Extended Bose–Hubbard model on the ABAB chain at filling 1

Each site of the infinite ABAB chain (sites of two types alternate) holds any number of bosons, n = b†b. An A site (1/2 of all) has 2 neighbours, and a B site has 2 neighbours.
H = −Σ_⟨ij⟩ K_ij + (2/3) Σ_⟨ij⟩ n_i n_j + Σ u_i, with K_ij = b_i†b_j + h.c. and u = (3/2)n(n − 1), to which B sites add n.
Bound e, the lowest energy per site at mean density ⟨n⟩ = 1.

Bounds and percentage ranges are rounded outwards (lower ends down, upper ends up). Gaps and other percentages come from the printed numbers.

Anderson's bound writes H as a sum of overlapping cluster Hamiltonians h, each at least its lowest level. A chemical potential handles the density: replacing u by v = u − n shifts e by −1. Each h conserves N = Σ n, so small N can be diagonalized (levels at or near the minimum are rounded down, to certified floors). For the tail of large N, h is bounded by a sum of one-site floors, since ±K_ij ≤ n_i + n_j, and n_i n_j ≥ 0.
A bond, from A to B, has h = −K₁₂ + (2/3)n₁n₂ + ½v₁ + ½v₂. On |0, 2⟩, |1, 1⟩, |2, 0⟩ it is [3/2, −√2, 0; −√2, 1/6, −√2; 0, −√2, 1/2]. For N = 0…4 the lowest levels are 0, −1.281, −1.5001, −0.652, 1.267. For whole n the floor is 0.75n² − 2.25n ≥ 2n − 6 on A and 0.75n² − 1.75n ≥ 2n − 4.5 on B, so h ≥ 2N − 10.5, which is at least −0.5 from N = 5 on. So e ≥ 1 − 1.5001 ≥ −0.501.

For the star of bonds around an A site, let h be 0.63u − 1.04n at the centre, plus the mean of 0.25u − 0.29n − 0.86K + (46/75)n n_centre over its 2 neighbours. For N = 0…5 the lowest levels are 0, −1.324, −1.6665, −1.663, −1.407, −0.923, and none is below −0.222 from there to N = 9. For whole n the floor is 0.945n² − 2.845n ≥ 0.6n − 3.11 on the centre and 0.1875n² − 0.6375n ≥ 0.6n − 2.025 on each of 2 tips, so h ≥ 0.6N − 7.16, which is at least −1.16 from N = 10 on.
For the star of bonds around a B site, let h be 0.75u − 1.55n at the centre, plus the mean of 0.37u − 0.8n − 1.14K + 0.72n n_centre over its 2 neighbours. For N = 0…7 the lowest levels are 0, −1.431, −2.136, −2.477, −2.4822, −2.174, −1.56, −0.646, and none is below 0.563 from there to N = 10. For whole n the floor is 1.125n² − 3.065n ≥ 1.2n − 4.03 on the centre and 0.2775n² − 1.2475n ≥ 1.2n − 5.35 on each of 2 tips, so h ≥ 1.2N − 14.73, which is at least −1.53 from N = 11 on.
The stars add up to H with u replaced by u − 1.84n, so e ≥ 1.84 + 1/2 × (−1.6665) + 1/2 × (−2.4822) ≥ −0.235.

Trial states bound e from above. The best Gutzwiller product of one-site states that was found has probabilities P(0), P(1), … ≈ 0.140, 0.567, 0.263, 0.029, 0.001, <0.001, … with |⟨b⟩| = 0.99 on A, and 0.338, 0.521, 0.131, 0.010, <0.001, … with |⟨b⟩| = 0.86 on B. From its unrounded amplitudes, on-site energy 1.189, neighbours' interaction 0.644 and hopping −1.696 give e ≤ 0.137. Products of clusters of 2 sites, holding 1/2 of the bonds, give 0.053. Matrix-product states of bond dimension 2, 4, 8 and 12 give −0.048, −0.078, −0.082 and −0.082.

In the table, a cluster's bonds first have equal weights within a class, each with its share of its ends. Then each u, n, K_ij and n_i n_j gets its own weight. The chemical potential is optimized for every entry. Sectors up to the listed N are certified one by one, on symmetric states, which hold the lowest level by Perron–Frobenius. An asterisk means that the tail's floor is reached, so a higher N could do better. Gaps from the reweighted bounds to −0.082 are relative to T = 1.76, the size of the hopping energy in the matrix-product state.
clusters | sites | N ≤ | states in the largest sector | e ≥ (equal) | e ≥ (reweighted) | gap | seconds
bonds | 2 | 24 | 25 | −0.501 | −0.501 | 24% | 0.1
stars | 3, 3 | 10 | 36 | −0.264 | −0.231 | 8.5% | 0.4
4 consecutive sites | 4 | 13 | 560 | −0.206 | −0.175 | 5.3% | 1
5 consecutive sites | 5, 5 | 19 | 4455 | −0.172 | −0.137 | 3.1% | 5
6 consecutive sites | 6 | 23 | 98280 | −0.155 | −0.131* | 2.8% | 200
7 consecutive sites | 7, 7 | 17 | 50556 | −0.157* | −0.127* | 2.6% | 37

For the 7 consecutive sites, leaving the weights of n, of u or of the bonds unoptimized gives −0.137, −0.136 or −0.145. With all weights free, also making equivalent sites agree on every P(n) up to n = 4 gives −0.117. Thus −0.117 ≤ e ≤ −0.082, and the Gutzwiller bound is too high by 12% to 15% of T.

With the hopping scaled by s, using reweighted 4 consecutive sites:
s | e ≥ | Gutzwiller e ≤ | its largest |⟨b⟩|
1/4 | 1.028 | 1.164 | 0.40
1/2 | 0.685 | 0.912 | 0.88
3/4 | 0.270 | 0.546 | 0.96
5/4 | −0.635 | −0.297 | 1.01
3/2 | −1.105 | −0.748 | 1.01
2 | −2.062 | −1.677 | 1.02
As e is concave in s, the true hopping energy at s = 1 is at least (−2.062 + 0.082)/1 = −1.98 and at most (−0.082 − 0.685)/0.5 = −1.534.